Handy–Bessis bounds for the asymmetric double well x⁶ + 2x⁵ + 2x³ + 0.5x²

A particle on the whole line has H = ½p² + V, with V = x⁶ + 2x⁵ + 2x³ + 0.5x² and ħ = m = 1. V has a local minimum of −14.4 at x ≈ −1.92; a local minimum of 0 at x = 0; a local maximum of 0.00442 at x ≈ −0.160. Bound the lowest level, E₀.

Bounds, including derived ones, are rounded outwards (lower ones down, upper ones up). Widths come from the printed numbers.

The lowest state has no node, so μₜ = ∫xᵗψ dx are the moments of a positive measure. For a test function h, (H − E)h = R with
  R = −0.5h″ + (x⁶ + 2x⁵ + 2x³ + 0.5x² − E)h.
At E = E₀, ∫Rψ dx = 0. Taking h = xᵗ gives
  μₜ₊₆ + 2μₜ₊₅ + 2μₜ₊₃ + 0.5μₜ₊₂ − Eμₜ − 0.5t(t − 1)μₜ₋₂ = 0
With μ₀ = 1, in terms of E, μ₁, μ₂, μ₃, μ₄ and μ₅,
  μ₆ = E − 0.5μ₂ − 2μ₃ − 2μ₅
  μ₇ = −2E + Eμ₁ + μ₂ + 3.5μ₃ − 2μ₄ + 4μ₅
  μ₈ = 1 + 4E − 2Eμ₁ − 2μ₂ + Eμ₂ − 7μ₃ + 3.5μ₄ − 10μ₅
  μ₉ = −2 − 10E + 3μ₁ + 4Eμ₁ + 5μ₂ − 2Eμ₂ + 18μ₃ + Eμ₃ − 7μ₄ + 23.5μ₅

Their Hankel matrix must be positive. For instance,
  μ₄μ₆ − μ₅² = Eμ₄ − 0.5μ₂μ₄ − 2μ₃μ₄ − 2μ₄μ₅ − μ₅² ≥ 0
Where that fails, some h has R > 0, which the integral above forbids at E₀. At E = −12,
  h = x⁶ + 5x⁵ + 10x⁴ + 30x³ + 90x² + 117x + 54
  h″ = 30x⁴ + 100x³ + 120x² + 180x + 180
  R = x¹² + 7x¹¹ + 20x¹⁰ + 52x⁹ + 160.5x⁸ + 319.5x⁷ + 365x⁶ + 363x⁵ + 384x⁴ + 476.5x³ + 1047x² + 1314x + 558
R is positive, with minimum 1.3 at x ≈ −1.93. As h > 0 too, the local energy E + R/h exceeds E, and E₀ > −12 (Barta).
At E = −8,
  h = x⁸ + 10x⁷ + 39x⁶ + 75x⁵ + 76.5x⁴ + 50x³ + 38.8x² + 32.8x + 12.99
  h″ = 56x⁶ + 420x⁵ + 1170x⁴ + 1500x³ + 918x² + 300x + 77.6
  R = x¹⁴ + 12x¹³ + 59x¹² + 155x¹¹ + 247x¹⁰ + 286x⁹ + 316.3x⁸ + 380.9x⁷ + 500.84x⁶ + 518.58x⁵ + 112x⁴ − 307.62x³ − 142.105x² + 112.4x + 65.12
R is positive, with minimum 8.7×10⁻⁴ at x ≈ −2.18. Here h changes sign at x ≈ −2.41 and −1.21. Kept only where h < 0, so that hR < 0, the test function is a trial state of energy below E, so E₀ < −8.
The table has the best bounds found as more moments are used, each with an exactly checked h. Diagonalization guides the search for E. The interval's width is relative to the first excitation energy, E₁ − E₀ ≈ 7.49.

moments up to | matrix size | E₀ | width | seconds
x⁶ | 4 | ≥ −14.5 | — | 0.02
x⁸ | 5 | ≥ −14.5 | — | 0.02
x¹⁰ | 6 | ≥ −11.9 | — | 0.03
x¹² | 7 | [−11.2, 0.2] | 1.5 | 0.05
x¹⁴ | 8 | [−11.1, −8.4] | 0.36 | 0.04
x¹⁶ | 9 | [−10.4, −8.6] | 0.24 | 0.05
x²⁰ | 11 | [−9.96, −9.56] | 0.053 | 0.08
x²⁴ | 13 | [−9.739, −9.63] | 0.015 | 0.1
x²⁸ | 15 | [−9.724, −9.700] | 0.0032 | 0.2
x³² | 17 | [−9.7120, −9.7070] | 6.7×10⁻⁴ | 0.2
x⁴⁰ | 21 | [−9.70938, −9.70918] | 2.7×10⁻⁵ | 0.4

Any positive factor may multiply both the measure and the test function, which changes the recursion. With moments up to x²⁰, and factors scaled to the diagonalized state's size:

factor | E₀ | width
exp(−0.03x²) | [−9.95, −9.54] | 0.055
exp(−0.08x²) | [−9.93, −9.52] | 0.055
exp(−0.2x²) | [−9.87, −9.46] | 0.055
exp(−0.004x⁴) | [−9.94, −9.56] | 0.051
exp(−0.01x⁴) | [−9.90, −9.56] | 0.045
exp(−0.03x⁴) | [−9.79, −9.56] | 0.031

With the factor exp(−0.03x⁴),
  R = −0.5h″ + 0.12x³h′ + (0.9928x⁶ + 2x⁵ + 2x³ + 0.68x² − E)h
  0.9928μₜ₊₆ + 2μₜ₊₅ + 2μₜ₊₃ + 0.04(3t + 17)μₜ₊₂ − Eμₜ − 0.5t(t − 1)μₜ₋₂ = 0
At E = −11,
  h = x⁶ + 8x⁵ + 25x⁴ + 40x³ + 37x² + 20.4x + 5.7
  h′ = 6x⁵ + 40x⁴ + 100x³ + 120x² + 74x + 20.4
  h″ = 30x⁴ + 160x³ + 300x² + 240x + 74
  R = 0.9928x¹² + 9.9424x¹¹ + 40.82x¹⁰ + 91.712x⁹ + 134.1336x⁸ + 154.49312x⁷ + 166.45896x⁶ + 215x⁵ + 334.84x⁴ + 387.72x³ + 260.876x² + 104.4x + 25.7
R is positive, with minimum 0.052 at x ≈ −1.94. Also h > 0, so E₀ > −11.

moments up to | E₀ with this factor | width | seconds
x⁶ | ≥ −14.2 | — | 0.02
x⁸ | [−13.5, 16.8] | 4.0 | 0.04
x¹⁰ | [−12.2, −3.2] | 1.2 | 0.04
x¹² | [−10.6, −3.6] | 0.93 | 0.05
x¹⁴ | [−10.5, −8.3] | 0.29 | 0.07
x¹⁶ | [−10.3, −9.39] | 0.12 | 0.07
x²⁰ | [−9.79, −9.56] | 0.031 | 0.1
x²⁴ | [−9.732, −9.686] | 0.0061 | 0.1
x²⁸ | [−9.715, −9.7061] | 0.0012 | 0.2
x³² | [−9.70966, −9.7081] | 2.1×10⁻⁴ | 0.3
x⁴⁰ | [−9.709259, −9.709213] | 6.1×10⁻⁶ | 0.4

E₀ is concave in the coefficient of x⁵ in V, with slope ⟨x⁵⟩. The same method gives E₀ ≥ −9.485752 at 1.99 and E₀ ≥ −9.937109 at 2.01. The chords to E₀ ≤ −9.709213 at 2 put ⟨x⁵⟩ in [−22.79, −22.34], and diagonalization gives −22.57.

Let E* be the lowest level for V = x⁶ + x⁵ + 2x³ + 0.5x². With test functions exp(−0.03x⁴) h,
  R = −0.5h″ + 0.12x³h′ + (0.9928x⁶ + x⁵ + 2x³ + 0.68x² − E)h
  0.9928μₜ₊₆ + μₜ₊₅ + 2μₜ₊₃ + 0.04(3t + 17)μₜ₊₂ − Eμₜ − 0.5t(t − 1)μₜ₋₂ = 0
  μ₆ = (1250E − 850μ₂ − 2500μ₃ − 1250μ₅)/1241
  μ₇ = (−1562500E + 1551250Eμ₁ + 1062500μ₂ + 1884000μ₃ − 3102500μ₄ + 1562500μ₅)/1540081
At E = −1.8,
  h = x⁴ + 6x³ + 10x² + 4x + 7
  h′ = 4x³ + 18x² + 20x + 4
  h″ = 12x² + 36x + 20
  R = 0.9928x¹⁰ + 6.9568x⁹ + 15.928x⁸ + 15.9712x⁷ + 24.1096x⁶ + 33.24x⁵ + 19x⁴ + 28x³ + 16.76x² − 10.8x + 2.6
R is positive, with minimum 0.26 at x ≈ −1.32. Also h > 0, so E* > −1.8.
At E = 1,
  h = x⁶ + 6x⁵ − 60x³ + 60x² + 160x − 150
  h′ = 6x⁵ + 30x⁴ − 180x² + 120x + 160
  h″ = 30x⁴ + 120x³ − 360x + 120
  R = 0.9928x¹² + 6.9568x¹¹ + 6x¹⁰ − 57.568x⁹ + 12.968x⁸ + 226.528x⁷ − 109.92x⁶ − 98.4x⁵ + 360.2x⁴ − 172x³ − 162x² + 20x + 90
R is positive, with minimum 15 at x ≈ −1.67. Here h changes sign at x ≈ −1.74 and 0.880, so E* < 1.
Moments up to x⁴⁰ put E* in [−0.3007433, −0.3007388], and E* − E₀ in [9.4084697, 9.4085202].